Casimir inequalities for a spin-(½, ½, 3/2, 1) Heisenberg strip with four sites, one pentagon and one pendant spin per cell

Each cell n ∈ ℤ has spins aₙ, bₙ, cₙ and dₙ of lengths ½, ½, 3/2 and 1 (ħ = 1), and

H = Σₙ [4 (aₙ·bₙ + aₙ·dₙ + dₙ·aₙ₊₁ + bₙ·bₙ₊₁) + bₙ·cₙ].

Bound the ground-state energy per cell, e, in exact rationals by adding angular momenta.

Bounds and percentage ranges are rounded outwards (lower ends down, upper ends up), but a fraction's decimal after ≈ is rounded to the nearest. The gap and percentages come from the printed bounds.

Averaged over n, let x = ⟨aₙ·bₙ⟩, y = ⟨aₙ·dₙ + dₙ·aₙ₊₁⟩/2, z = ⟨bₙ·cₙ⟩ and u = ⟨bₙ·bₙ₊₁⟩, so that e = 4x + 8y + z + 4u. A block here is two groups of spins, with one coupling inside each and one between them. The pairs in a group of total length A add up to [A(A + 1) − Σs(s + 1)]/2, and groups of lengths A ≥ B have a scalar product in [−B(A + 1), AB]. A block's lowest level, averaged over its images under the lattice's symmetries, is a linear inequality on the means, and a linear program combines these.

Single bonds give x ≥ −3/4, y ≥ −1, z ≥ −5/4 and u ≥ −3/4, so e ≥ −3 − 8 − 5/4 − 3 = −61/4 = −15.25.

Blocks of three spins:
- a₂·(d₁ + b₂) ≥ −½×(3/2 + 1), so x + y ≥ −5/4 (the last optimum had −7/4).
- a₂·(d₁ + d₂) ≥ −½×(2 + 1), so y ≥ −3/4 (was −1).
- b₁·(c₁ + b₂) ≥ −½×(2 + 1), so z + u ≥ −3/2 (was −2).
- b₂·(b₁ + b₃) ≥ −½×(1 + 1), so u ≥ −1/2 (was −3/4).
Then e = 4(x + y) + 4y + (z + u) + 3u ≥ −5 − 3 − 3/2 − 3/2 = −11. An optimal point is x = −1/2, y = −3/4, z = −1, u = −1/2.

Blocks of four spins:
- a₂·(d₁ + b₂ + d₂) ≥ −½×(5/2 + 1), so x + 2y ≥ −7/4 (was −2).
- b₂·(b₁ + a₂ + b₃) ≥ −½×(3/2 + 1), so x + 2u ≥ −5/4 (was −3/2).
- b₂·(b₁ + c₂ + b₃) ≥ −½×(5/2 + 1), so z + 2u ≥ −7/4 (was −2).
Then e = 3(x + 2y) + (x + 2u) + 2y + (z + 2u) ≥ −21/4 − 5/4 − 3/2 − 7/4 = −39/4 = −9.75. An optimal point is x = −1/4, y = −3/4, z = −3/4, u = −1/2. Such blocks of five or six gain nothing in x, y, z and u alone.

Bring in the uncoupled p = ⟨bₙ·dₙ + dₙ·bₙ₊₁⟩/2 and q = ⟨dₙ·dₙ₊₁⟩, which must cancel in the end:
- With d₁ + b₂ + d₂ of length ½, 3/2 or 5/2, 5 a₂·(d₁ + b₂ + d₂) + d₁·b₂ + d₁·d₂ + b₂·d₂ is at least −15/4 − 2 = −23/4, −25/4 − 1/2 = −27/4 or −35/4 + 2 = −27/4, so 5x + 10y + 2p + q ≥ −27/4.
- With b₁ + b₂ of length 0 or 1, −d₁·(b₁ + b₂) + b₁·b₂ is at least 0 − 3/4 = −3/4 or −1 + 1/4 = −3/4, so u − 2p ≥ −3/4.
- d₁·d₂ ≤ 1×1, so q ≤ 1.
Then e = (4/5)(5x + 10y + 2p + q) + (z + 2u) + (6/5)u + (4/5)(u − 2p) − (4/5)q ≥ −27/5 − 7/4 − 3/5 − 3/5 − 4/5 = −183/20 = −9.15. An optimal point is x = −1/4, y = −27/40, z = −3/4, u = −1/2, p = 1/8, q = 1.

All two-group blocks of up to six among nine consecutive spins (ordered a₁, b₁, c₁, d₁, a₂, …), with 23 unknowns, give e ≥ −9.1337 from 14 inequalities, a separate certificate that is not printed. The uncoupled p and q were picked with hindsight, by trying subsets of the means in this program's certificate.

From above, take products of blocks in which two groups at full length are coupled to their least total spin. The projection theorem gives the moments, and a bond between blocks has their product. Periods of 1 and 2 cells were searched.
- Single spins, repeated every two cells: point a₁, b₁, a₂, c₂ up and c₁, d₁, b₂, d₂ down. Then x = (1/4 − 1/4)/2 = 0, y = −1/2, z = −3/4 and u = −1/4, so e ≤ −23/4 = −5.75.
- Pairs, repeated every two cells: couple d₁ with a₂ to total spin ½, pointing up, so that ⟨d₁·a₂⟩ = −1, ⟨dᶻ₁⟩ = 2/3 and ⟨aᶻ₂⟩ = −1/6; likewise d₂ with a₃, pointing up; point c₁, b₂ up and b₁, c₂ down. Then x = (1/12 − 1/12)/2 = 0, y = (−2×1 − 2×1/9)/4 = −5/9, z = −3/4 and u = −1/4, so e ≤ −223/36 ≈ −6.1944.
- Up to five spins, repeated every two cells: couple d₁ + d₂ (spin 2) with a₂ to total spin 3/2, pointing down, so that, for example, ⟨d₁·a₂⟩ = −3/4, ⟨dᶻ₁⟩ = −9/10 and ⟨aᶻ₂⟩ = 3/10; couple c₂ + b₃ (spin 2) with b₂ to total spin 3/2, pointing down, so that ⟨b₂·c₂⟩ = −9/8, ⟨b₂·b₃⟩ = −3/8, ⟨cᶻ₂⟩ = −27/20, ⟨bᶻ₃⟩ = −9/20 and ⟨bᶻ₂⟩ = 3/10; point a₁, c₁ up. Then x = (−9/40 + 9/100)/2 = −27/400, y = (−2×3/4 − 2×9/20)/4 = −3/5, z = (−27/40 − 9/8)/2 = −9/10 and u = (−27/200 − 3/8)/2 = −51/200, so e ≤ −699/100 = −6.99.

Numerically, locally translation-invariant density matrices on 9 spins certify e ≥ −8.727 (2 s for the best cluster tried), and a matrix-product state of bond dimension 32 certifies e ≤ −8.411 (2 s). The gap between the rational bounds −9.1337 (from all two-group blocks) and −699/100 is 2.144, about 25% of |e| ≈ 8.411. By the numerical bounds, the rational lower bound's own error is 18 to 34% of that gap.

The matrix-product state has x = −0.114, y = −0.709, z = −0.851, u = −0.358, p = 0.078 and q = 0.853 (uncertified). Its excess over −183/20, which includes its own error, is the sum of each inequality's slack times its multiplier:

inequality | slack | multiplier | product
5x + 10y + 2p + q ≥ −27/4 | 0.099 | 4/5 | 0.079
z + 2u ≥ −7/4 | 0.183 | 1 | 0.183
u ≥ −1/2 | 0.142 | 6/5 | 0.170
u − 2p ≥ −3/4 | 0.236 | 4/5 | 0.189
q ≤ 1 | 0.147 | 4/5 | 0.118

These products, from the rounded means, add up to 0.739.

With coupling J on the x, y and u bonds, e = Jx + 2Jy + z + Ju. Leaving out the uncoupled pairs, the inequalities above give:

J | optimal x, y, z, u | e ≥
0 to 2 | −1/4, −3/4, −5/4, −1/4 | −5/4 − 2J
2 to 8 | −1/4, −3/4, −3/4, −1/2 | −3/4 − (9/4)J